Weighted clusters for a Kitaev–Heisenberg-type model on the hyperoctagon lattice, J = −0.2

Spins 1/2 with Pauli matrices σ = (X, Y, Z) sit on the infinite hyperoctagon lattice (the cubic three-coordinated net (10,3)-a). Its 3D cell has four sites (A1 to A4), and A4(1,0,0) is A4 shifted by (1,0,0) cells. Each cell's six bonds are equivalent, with K = 1: x-bonds A1–A2, A3–A4(1,0,0); y-bonds A1–A3(0,1,0), A2–A4; z-bonds A1–A4(0,0,−1), A2–A3.
H = Σ K σᵞᵢσᵞⱼ + J Σ σᵢ·σⱼ counts each bond once, with J = −0.2. Here γ is the bond's own axis. Bound the ground-state energy per site, e.

Bounds are rounded outwards (lower ones down, upper ones up). Unless stated otherwise, gaps and percentages come from the printed numbers.

Let k be the mean of ⟨σᵞσᵞ⟩ over the bonds and c that of ⟨σ·σ⟩ over the bonds. Then e = 1.5 k − 0.3 c. A symmetry that permutes the bonds' axes permutes X, Y and Z with them, by a rotation that includes time reversal if the permutation is odd. One bond is diagonal in Bell states, with levels −0.4, −1.2, 0.8, 0.8. Term by term, e ≥ −(3/2) × 1.2 = −1.8000.

Any state bounds e from above. These repeat a unit along the given cell vectors, perhaps with commuting or disjoint gates on top, so that interval arithmetic can evaluate them on the infinite lattice.
optimized unit | repeated by | e ≤
eight unentangled spins | (1,1,0) (1,0,1) (0,1,1) | −0.6 + 10⁻⁶
eight spins with 12 commuting gates exp(−iθSᶻSᶻ), one a bond, in local axes | (1,1,0) (1,0,1) (0,1,1) | −0.8367
one 16-site cluster | (1,1,2) (1,−1,0) (0,1,−1) | −0.8021
one 16-site cluster joined by one 4-site and four 3-site gates | (1,1,2) (1,−1,0) (0,1,−1) | −0.8640

For Anderson's cluster bound, spread one cell's total couplings, 6 for k and −1.2 for c, over the matching terms in a cluster, to make an operator W. Averaged over its symmetry copies, ⟨W⟩ = 4e in the ground state, so e ≥ λ/4 for its lowest eigenvalue λ. The weights can be tuned, and other terms added with weights that cancel over equivalent places, since neither changes that average. These are six of 27 clusters tried with tuned weights, each the best trade-off of bound and simplicity in its size range, except V, picked as a weaker contrast:
I, A1 with its three neighbours: A1, A2, A3(0,1,0), A4(0,0,−1)
II, A1 with two of its three neighbours and four further sites: A1, A3(0,1,0), A4(0,0,−1), A2(0,1,0), A2(0,0,−1), A3(−1,0,−1), A4(1,1,0)
III, A1 with its three neighbours and four further sites: A1, A2, A3(0,1,0), A4(0,0,−1), A2(0,1,0), A2(0,0,−1), A3(−1,0,−1), A4(1,1,0)
IV, A1 with its three neighbours and six further sites: A1, A2, A3(0,1,0), A4(0,0,−1), A3, A4, A2(0,1,0), A2(0,0,−1), A3(−1,0,−1), A4(1,1,0)
V, a bond with its four neighbours and four further sites: A1, A2, A3, A4, A3(0,1,0), A4(0,0,−1), A1(0,−1,0), A1(0,0,1), A2(0,1,0), A2(0,0,−1)
VI, A1 with its three neighbours and eight further sites: A1, A2, A3(0,1,0), A4(0,0,−1), A2(0,1,0), A2(0,0,−1), A3(−1,0,−1), A4(1,1,0), A3, A4, A3(−1,0,0), A4(1,0,0)

The table has certified lower bounds on e, with the number of free weights in brackets. The gap is from a row's best bound to the best trial state's energy, relative to that energy's magnitude, 0.8640.
cluster | sites | bonds | equal weights | tuned weights | added pair terms | added four-site terms | gap | seconds
I | 4 | 3 | −1.0125 | none free | none free | none free | 17% | <0.1
II | 7 | 6 | −0.9949 | −0.9856 (4) | −0.9437 (19) | −0.9401 (50) | 8.8% | 0.7
III | 8 | 7 | −1.0360 | −0.9718 (6) | −0.9305 (31) | not run | 7.7% | 0.4
IV | 10 | 9 | −0.9821 | −0.9446 (2) | −0.9238 (10) | not run | 6.9% | 0.5
V | 10 | 9 | −1.1426 | −0.9835 (4) | −0.9503 (22) | not run | 10% | 2
VI | 12 | 11 | −1.0506 | −0.9433 (10) | −0.9222 (82) | not run | 6.7% | 42
On VI, tuned weights close 58% of the gap from −1.0506 and added pair terms 11%. The 8 sites of III beat the 10 of V by 0.0198.

Number the sites of IV from 1 to 10. Each row's terms share its weight evenly.
for | terms | equal weight | mean in a ground state of that W | tuned weight
k | 1–2, 1–3, 1–4 | 2 | −0.430 | 3.5
k | 2–5, 2–6, 3–7, 3–10, 4–8, 4–9 | 4 | −0.623 | 2.5
c | 1–2, 1–3, 1–4 | −0.4 | 0.357 | −0.7
c | 2–5, 2–6, 3–7, 3–10, 4–8, 4–9 | −0.8 | 0.544 | −0.5
Equal weights let k be −0.623 on 2–5 but −0.430 on the equivalent 1–2. Tuning gives these two terms the weights 0.42 and 1.2, and both means become −0.540 in a mixture of the tuned W's lowest states. With these rounded weights, interval Cholesky factorization proves W ≥ −3.7786, so e ≥ −0.9447. The table's −0.9446 comes from a separate certificate, with the weights tuned to seven decimals.

That optimum still tells apart operators that the lattice makes equivalent. Added terms equalize the sets (a), (b) and (c) in turn, each the best of up to four tried, using six of the eight further free weights.
set | added terms | mean just before its turn | weight
(a) | X₁X₅, X₁X₆, Y₁Y₇, Y₁Y₁₀, Z₁Z₈, Z₁Z₉ | −0.257 | 0.44
(a) | X₁X₉, X₁X₁₀, Y₁Y₆, Y₁Y₈, Z₁Z₅, Z₁Z₇ | −0.270 | 0.78
(a) | X₂X₃, X₂X₄, Y₂Y₃, Y₃Y₄, Z₂Z₄, Z₃Z₄ | −0.276 | −0.35
(a) | X₇X₁₀, X₈X₉, Y₅Y₆, Y₈Y₉, Z₅Z₆, Z₇Z₁₀ | −0.398 | −0.87
(b) | X₁X₃, X₁X₄, Y₁Y₂, Y₁Y₄, Z₁Z₂, Z₁Z₃ | 0.491 | −0.4
(b) | X₂X₅, X₂X₆, Y₃Y₁₀, Y₃Y₇, Z₄Z₈, Z₄Z₉ | 0.521 | 1.18
(b) | X₃X₇, X₄X₈, Y₂Y₅, Y₄Y₉, Z₂Z₆, Z₃Z₁₀ | 0.462 | −0.78
(c) | X₂X₇, X₂X₈, Y₃Y₅, Y₃Y₉, Z₄Z₆, Z₄Z₁₀ | −0.203 | 0.32
(c) | X₄X₁₀, X₃X₉, Y₄Y₆, Y₂Y₈, Z₂Z₇, Z₃Z₅ | −0.281 | −0.32
The four earlier weights are now 3.61, 2.39, −0.46, −0.74. With this rounding, W ≥ −3.7003, so e ≥ −0.9251, a gain of 0.0196. With unrounded weights, the three steps bring 23%, 60% and 17% of the gain. The table's −0.9238 comes from a separate certificate, with all ten free weights tuned to seven decimals.

The best lower bound is the table's entry for VI with added pair terms, whose certificate isn't printed. So −0.9222 ≤ e ≤ −0.8640, which is 0.2640 to 0.3222 below the unentangled state's −0.6. Diagonalizing 16 sites with periods (1,2,1) (1,0,1) (1,0,−1) gives an uncertified −0.9203.
uncertified mean | optimum of cluster VI | best trial state | difference × coefficient in e
k | −0.5245 | −0.4889 | 0.0534
c | 0.4510 | 0.4356 | 0.0046
The last column adds up to 0.0580, which differs from cluster VI's gap of 0.0582 owing to rounding.

Retuning cluster IV, without added terms, at other values of J gives these bounds, beside its uncertified means:
J | e ≥ | k | c
−0.8 | −1.4075 | −0.48 | 0.57
−0.6 | −1.2409 | −0.51 | 0.54
−0.4 | −1.0861 | −0.53 | 0.50
0 | −0.8204 | −0.55 | −0.62
0.2 | −1.2699 | −0.54 | −1.52
0.6 | −2.1875 | −0.54 | −1.54
Used as a trial state at another J, the original ground state has energy e + (1.5 c)(J + 0.2), which can't be below that row's bound. Since e ≤ −0.8640, J = 0 gives c ≥ (−0.8204 + 0.8640)/0.3 ≥ 0.145 and J = −0.8 gives c ≤ (−1.4075 + 0.8640)/(−0.9) ≤ 0.604.